Josephson array at offset charge 1/5 on the square lattice: moment bootstrap

On the infinite square lattice, each site has a phase θ and an integer charge n = −i∂/∂θ. A site has 4 neighbours. With ν = n − 1/5 and θ_ij = θ_i − θ_j,
H = ½ Σ ν_i² − 0.1 Σ_⟨ij⟩ cos θ_ij.
Bound the ground-state energy per site, e.

Bounds and proved ranges are rounded outwards (lower ends down, upper ends up). Gaps come from the rounded bounds.

A first lower bound is an uncertainty relation. Let C + iS = 0.1 Σ_j exp i(θ − θ_j) around a site, so that C² + S² ≤ 0.16. For A = ν − i(3/4)S, A†A ≥ 0 reads ν² ≥ ¾C − (9/16)S². A site's energy is at least ½ν² − ½C ≥ (9/32)C² − (1/8)C − 0.045, so e ≥ −53/900. Using instead ν² ≥ 0.04 and C ≤ 0.4 gives −0.18.

Trial states give the upper bounds 0.02 from mean-field theory, which has n = 0; 0.01495 from a product of clusters of 4 sites. A pair gas starts from n = 0 everywhere, with energy 0.02. Exciting a bond to the normalized first-order correction to its two sites costs Δ = 1, with matrix element τ = 0.05√2. Let ψ be the square root of a distribution that excites disjoint bonds with weight y² each, y = 0.068. As ψ ≥ 0 and no off-diagonal element of H is positive, other hops can be dropped, and a bond that is excited with probability w adds at most w(Δ − 2τ/y). The monomer–dimer recursion gives w ≥ 0.004479. With 2 bonds per site that adds at most −0.00967, so e ≤ 0.01033.

The bootstrap works with the moments of a large periodic lattice's ground state, which stays a ground state when averaged over the space group, complex conjugation and the global phase. Let 1 be a neighbour of site 0, with a prime for another such neighbour, and average over the choices. Products are Weyl-ordered. Then
e = ½⟨ν²⟩ − 0.2⟨cos(θ₀ − θ₁)⟩.
Minimizing this under constraints that the ground state obeys gives a lower bound. For any operators O, the matrix ⟨O†O′⟩ is positive (positivity), and ⟨[H, O]⟩ = 0 (stationarity). As no O can lower the energy, the matrix G(O, O′) = ½⟨O†[H, O′] + O′†[H, O]⟩ is positive too (stability). For example,
⟨[H, ν₀ exp i(θ₀ − θ₁)]⟩ = −0.05 − 0.15⟨cos(θ₁ − θ₁′)⟩ − ⟨ν₀ν₁ cos(θ₀ − θ₁)⟩ + ⟨ν₀² cos(θ₀ − θ₁)⟩ + 0.05⟨cos(2θ₀ − 2θ₁)⟩ + 0.15⟨cos(2θ₀ − θ₁ − θ₁′)⟩ = 0
G(exp(iθ), exp(iθ)) = 1/2 + ⟨ν⟩
G(exp(−iθ), exp(−iθ)) = 1/2 − ⟨ν⟩
G(exp i(θ₀ − θ₁), exp i(θ₀ − θ₁)) = 1

The first rung is positivity for the operators 1, ν₀, and ν_j and exp ±iθ_0j for the 4 neighbours j of site 0. Later rungs add stationarity and stability, which grow with the moments in use, and these groups of operators (not counting any that the first rung has):
phases (25 operators): exp iθ within three steps
far (32 operators): ν and exp iθ_ij on bonds with an end within one step
two-step (28 operators): exp iθ_ik for two-step paths ijk that contain site 0
doubles (44 operators): exp 2iθ_ij on bonds at site 0, and exp ±i(θ_ji + θ_jk) for paths ijk that contain site 0
kicks (52 operators): exp iθ_i times 1, ν_i, ν_j or exp iθ_ij, and adjoints, on the same bonds
currents (16 operators): ν_i exp ±iθ_ij there
integers: ⟨O†N(N − 1)O′⟩ is positive for phase factors O, as N = n₀ or n₀ + n_j is a whole number
Each dual certificate is checked in interval arithmetic. Its residual is controlled by a priori bounds from ⟨ν²⟩ ≤ 0.45, which holds because e is at most the energy of n = 0.

Each row keeps the earlier constraints. Where there was a choice, the first column shows the gap that each candidate would leave, and the best was taken. Gaps to 0.01033 are relative to the best trial state's gain over the state n = 0, which is 0.02 − 0.01033 = 0.00967.
gap if added | added | moments | largest matrix | e ≥ | gap | seconds (other candidates excluded)
– | first rung | 14 | 14 | −0.04228 | 544% | 0.02
phases 544%, far 510%, two-step 410%, doubles 384%, kicks 290%, currents 293%, integers 403%, stationarity 544%, stability 544% | kicks | 48 | 26 | −0.01773 | 290% | 0.04
phases 290%, far 290%, two-step 284%, doubles 290%, currents 290%, integers 109%, stationarity 283%, stability 290% | integers | 76 | 26 | −0.00023 | 109% | 0.04
phases 109%, far 109%, two-step 102%, doubles 107%, currents 100%, stationarity 102%, stability 109% | currents | 78 | 30 | 0.00063 | 100% | 0.06
phases 100%, far 88%, two-step 65%, doubles 84%, stationarity 91%, stability 100% | two-step | 218 | 58 | 0.00406 | 65% | 0.1
phases 65%, far 61%, doubles 51%, stationarity 57%, stability 65% | doubles | 352 | 102 | 0.00542 | 51% | 0.3
phases 51%, far 48%, stationarity 42%, stability 51% | stationarity | 352 | 102 | 0.00631 | 42% | 0.4
phases 42%, far 38%, stability 42% | far | 479 | 134 | 0.00661 | 38% | 0.7
phases 38%, stability 38% | phases | 501 | 134 | 0.00661 | 38% | 0.7
– | stability | 572 | 134 | 0.00661 | 38% | 1
The last rung has 39 stationarity equations. Its gap is 235% without integers, 82% without currents, 60% without two-step, 53% without doubles, 48% without stationarity, 42% without far and still 38% without any one of kicks, phases or stability.

Some optimal moments of the first and last rungs follow. They are uncertified, and quantities at an optimum use their unrounded values. Extremizing a moment on the last rung, with the energy held below the best trial state's, proves a range for it. A dash marks a first-rung moment that isn't in e.
moment | first rung | last rung | proved range
⟨ν⟩ | – | −0.18 | −0.22 to −0.11
⟨ν²⟩ | 0.064 | 0.087 | 0.056 to 0.135
⟨cos(θ₀ − θ₁)⟩ | 0.37 | 0.18 | 0.09 to 0.29
⟨ν₀ν₁⟩ | – | 0.024 | −0.016 to 0.039
⟨cos(2θ₀ − 2θ₁)⟩ | – | −0.0001 | −0.023 to 0.031
The bounds leave open whether the mean charge ⟨n⟩ = ⟨ν⟩ + 1/5 is exactly 0. In all, 0.00661 ≤ e ≤ 0.01033. Fitted to the last rung's moments, the operator A ≈ ν₀ + 0.18 − 0.13i Σ_j sin θ_0j + 0.0088i Σ_j sin 2θ_0j has ⟨A†A⟩ = 0.0057 before rounding, against 0.087 for its first term alone, so its square is a nearly tight constraint.

With kicks, integers, currents, two-step and doubles added, at other Josephson couplings:
factor | e ≥ | trial state's e | ⟨ν⟩
1/4 | 0.019364 | 0.019377 | −0.20005 to −0.19987
1/2 | 0.01731 | 0.01753 | −0.2008 to −0.1970
2 | −0.068 | −0.034 | −0.28 to 0.21
4 | −0.289 | −0.243 | −0.31 to 0.30